Order of two Bloch levels at X in an orthorhombic lattice with space group Pnc2

A particle in the infinite continuum has H = −∇² + V, with

V = 0.6 C₁ − 0.6 C₂ − 0.8 C₃ + 0.4 C₄
C₁ = cos x
C₂ = sin x sin y
C₃ = cos y cos z
C₄ = cos 2x cos y sin z

The coordinates are the phases bᵢ·r of the cell's reciprocal basis, so ∇² = ∂x² + 1.5∂y² + 2∂z², with energies in units of ħ²b₁²/2m. Reciprocal vectors G = (h, j, l) have integer entries, and |G|² = h² + 1.5j² + 2l².

At Bloch vector k = (1/2, 0, 0), sector A is odd under (x, y, z) → (−x, y + π, z + π) and (−x, −y, z). Sector B is even under (−x, y + π, z + π) and (−x, −y, z). Bound their lowest levels, E_A and E_B, and Δ = E_B − E_A.

Bounds are rounded outwards (lower ones down, upper ones up). Percentages and bounds on Δ come from the printed numbers.

Term by term V ≥ −(0.6×1 + 0.6×1 + 0.8×1 + 0.4×1) = −2.4, and subdividing the cell proves V ≥ v = −1.5.

Sector A has symmetrized waves of kinetic energy 0.25, 1.75, 2.25, …, of which 17 are needed.

function | kinetic energy t | mean square
f₁ = sin(x/2) | 0.25 | 1/2
f₂ = cos(x/2) sin y | 1.75 | 1/4
f₃ = sin(3x/2) | 2.25 | 1/2
f₄ = cos(3x/2) sin y | 3.75 | 1/4
f₅ = sin(x/2) cos y cos z | 3.75 | 1/8
f₆ = sin(3x/2) cos y sin z | 5.75 | 1/8
f₇ = sin(3x/2) cos y cos z | 5.75 | 1/8
f₈ = sin(x/2) cos 2y | 6.25 | 1/4
f₉ = cos(x/2) sin 2y cos z | 8.25 | 1/8
f₁₀ = sin(x/2) cos 2z | 8.25 | 1/4
f₁₁ = sin(5x/2) cos y sin z | 9.75 | 1/8
f₁₂ = cos(3x/2) sin 2y cos z | 10.25 | 1/8
f₁₃ = sin(3x/2) sin 2z | 10.25 | 1/4
f₁₄ = sin(5x/2) sin 2z | 14.25 | 1/4
f₁₅ = sin(x/2) cos 2y cos 2z | 14.25 | 1/8
f₁₆ = sin(3x/2) cos 2y sin 2z | 16.25 | 1/8
f₁₇ = sin(5x/2) cos 2y sin 2z | 20.25 | 1/8

C₁f₁ = −(1/2) f₁ + (1/2) f₃
C₂f₁ = (1/2) f₂ − (1/2) f₄
C₃f₁ = f₅
C₄f₁ = −(1/2) f₆ + (1/2) f₁₁
Vf₁ = −0.3 f₁ − 0.3 f₂ + 0.3 f₃ + 0.3 f₄ − 0.8 f₅ − 0.2 f₆ + 0.2 f₁₁
C₁f₅ = −(1/2) f₅ + (1/2) f₇
C₂f₅ = (1/4) f₉ − (1/4) f₁₂
C₃f₅ = (1/4) f₁ + (1/4) f₈ + (1/4) f₁₀ + (1/4) f₁₅
C₄f₅ = −(1/8) f₁₃ + (1/8) f₁₄ − (1/8) f₁₆ + (1/8) f₁₇
Vf₅ = −0.2 f₁ − 0.3 f₅ + 0.3 f₇ − 0.2 f₈ − 0.15 f₉ − 0.2 f₁₀ + 0.15 f₁₂ − 0.05 f₁₃ + 0.05 f₁₄ − 0.2 f₁₅ − 0.05 f₁₆ + 0.05 f₁₇

So f₁ has energy θ = 0.25 − 0.3 = −0.05, and squared couplings (after normalization) w₂ = 0.3²/2 = 0.045, w₃ = 0.3² = 0.09, w₄ = 0.3²/2 = 0.045, w₅ = 0.8²/4 = 0.16, w₆ = 0.2²/4 = 0.01 and w₁₁ = 0.2²/4 = 0.01. Orthogonal to f₁ and f₅, H ≥ t + v ≥ 1.75 − 1.5 = 0.25. So E = −0.286 is a lower bound if the Schur complement of H − E on f₁ and f₅ is nonnegative. Each other function lowers that by at most the product of its couplings over t + v − E, which leaves 1/2 × [[a, b], [b, c]], with
a = 0.236 − 0.045/0.536 − 0.09/1.036 − 0.045/2.536 − 0.01/4.536 − 0.01/8.536 ≥ 0.044
c = 0.934 − 0.0225/4.536 − 0.02/5.036 − 0.025625/7.036 − 0.006875/9.036 − 0.01125/13.036 − 0.000625/15.036 − 0.000625/19.036 ≥ 0.9197
b = −0.2
As a > 0 and ac ≥ b², E_A ≥ −0.286. From above, f₁ + u f₅ has energy (−0.05 − 0.4 u + 0.8625 u²)/(1 + 0.25 u²), and u = 0.23 gives E_A ≤ −0.095.

Sector B starts at t = 0.25, 1.75, 2.25, …, of which 17 are needed.

function | t | mean square
g₁ = cos(x/2) | 0.25 | 1/2
g₂ = sin(x/2) sin y | 1.75 | 1/4
g₃ = cos(3x/2) | 2.25 | 1/2
g₄ = sin(3x/2) sin y | 3.75 | 1/4
g₅ = cos(x/2) cos y cos z | 3.75 | 1/8
g₆ = cos(3x/2) cos y cos z | 5.75 | 1/8
g₇ = cos(3x/2) cos y sin z | 5.75 | 1/8
g₈ = cos(x/2) cos 2y | 6.25 | 1/4
g₉ = sin(x/2) sin 2y cos z | 8.25 | 1/8
g₁₀ = cos(x/2) cos 2z | 8.25 | 1/4
g₁₁ = cos(5x/2) cos y sin z | 9.75 | 1/8
g₁₂ = sin(3x/2) sin 2y cos z | 10.25 | 1/8
g₁₃ = cos(3x/2) sin 2z | 10.25 | 1/4
g₁₄ = cos(5x/2) sin 2z | 14.25 | 1/4
g₁₅ = cos(x/2) cos 2y cos 2z | 14.25 | 1/8
g₁₆ = cos(3x/2) cos 2y sin 2z | 16.25 | 1/8
g₁₇ = cos(5x/2) cos 2y sin 2z | 20.25 | 1/8

C₁g₁ = (1/2) g₁ + (1/2) g₃
C₂g₁ = (1/2) g₂ + (1/2) g₄
C₃g₁ = g₅
C₄g₁ = (1/2) g₇ + (1/2) g₁₁
Vg₁ = 0.3 g₁ − 0.3 g₂ + 0.3 g₃ − 0.3 g₄ − 0.8 g₅ + 0.2 g₇ + 0.2 g₁₁
C₁g₅ = (1/2) g₅ + (1/2) g₆
C₂g₅ = (1/4) g₉ + (1/4) g₁₂
C₃g₅ = (1/4) g₁ + (1/4) g₈ + (1/4) g₁₀ + (1/4) g₁₅
C₄g₅ = (1/8) g₁₃ + (1/8) g₁₄ + (1/8) g₁₆ + (1/8) g₁₇
Vg₅ = −0.2 g₁ + 0.3 g₅ + 0.3 g₆ − 0.2 g₈ − 0.15 g₉ − 0.2 g₁₀ − 0.15 g₁₂ + 0.05 g₁₃ + 0.05 g₁₄ − 0.2 g₁₅ + 0.05 g₁₆ + 0.05 g₁₇

Here θ = 0.25 + 0.3 = 0.55, and w₂ = 0.3²/2 = 0.045, w₃ = 0.3² = 0.09, w₄ = 0.3²/2 = 0.045, w₅ = 0.8²/4 = 0.16, w₇ = 0.2²/4 = 0.01 and w₁₁ = 0.2²/4 = 0.01. Keeping g₁ and g₅, with E = 0.082 below 1.75 − 1.5:
a = 0.468 − 0.045/0.168 − 0.09/0.668 − 0.045/2.168 − 0.01/4.168 − 0.01/8.168 ≥ 0.041
c = 0.992 − 0.0225/4.168 − 0.02/4.668 − 0.025625/6.668 − 0.006875/8.668 − 0.01125/12.668 − 0.000625/14.668 − 0.000625/18.668 ≥ 0.9767
b = −0.2
As a > 0 and ac ≥ b², E_B ≥ 0.082. From above, g₁ + u g₅ has energy (0.55 − 0.4 u + 1.0125 u²)/(1 + 0.25 u²), and u = 0.23 gives E_B ≤ 0.505.

So far 0.177 ≤ Δ ≤ 0.791, which already puts A lower. Now let P project on a sector's n functions of least kinetic energy, listed above or not. Ritz's upper bound ignores the rest. Schur's lower bound keeps the couplings to them, but lowers V to −1.5 among them. Aronszajn's lowers W = V + 1.5 ≥ 0 to WP(PWP)⁻¹PW, and also bounds the second level, which Temple's inequality needs.

sector | n | Ritz (upper) | Schur | Aronszajn | Temple | (upper − best lower)/splitting | time
A | 1 | −0.05 | −0.31 | −0.27 | −1.02 | 40% | 5 ms
A | 3 | −0.104 | −0.196 | −0.189 | −0.232 | 15% | 4 ms
A | 8 | −0.1646 | −0.1670 | −0.1670 | −0.1738 | 0.43% | 5 ms
A | 20 | −0.16641 | −0.16667 | −0.16666 | −0.16773 | 0.045% | 7 ms
A | 45 | −0.1666272 | −0.1666335 | −0.1666334 | −0.1666860 | 0.0011% | 12 ms
B | 1 | 0.55 | 0.06 | 0.11 | no bound | 80% | 4 ms
B | 3 | 0.439 | 0.344 | 0.349 | 0.215 | 16% | 4 ms
B | 8 | 0.3892 | 0.3856 | 0.3856 | 0.3660 | 0.65% | 5 ms
B | 20 | 0.38646 | 0.38621 | 0.38621 | 0.38388 | 0.045% | 7 ms
B | 45 | 0.3862473 | 0.3862421 | 0.3862421 | 0.3861533 | 0.00094% | 12 ms

Hence 0.5528693 ≤ Δ ≤ 0.5528807, and A is lower. Among all the levels at this k (uncertified), E_A is band 1 and E_B is band 2.

First-order perturbation theory gives Δ = 0.6. Second order gives −0.05 − 0.045/1.5 − 0.09/2 − 0.205/3.5 − 0.01/5.5 − 0.01/9.5 ≈ −0.1864 for A, which is provably too low, by about 3.6% of |Δ|. For B it gives 0.55 − 0.045/1.5 − 0.09/2 − 0.205/3.5 − 0.01/5.5 − 0.01/9.5 ≈ 0.4136, which is provably too high, by about 4.9% of |Δ|.

Against E_B ≈ 0.386242 (from a more precise calculation), at n = 8 the Ritz value, 0.389106, is 0.002864 too high and the Schur bound, 0.385622, is 0.000620 too low. The omitted part of the state has mean kinetic energy 8.4 and mean potential −0.1 (uncertified), where the bound assumes −1.5. Giving every omitted function the least of their kinetic energies, 6.25, makes the Schur bound 0.383712, which multiplies its error by 4.1. Using the floor −2.4 instead makes the Schur bound 0.385038, which multiplies its error by 1.9.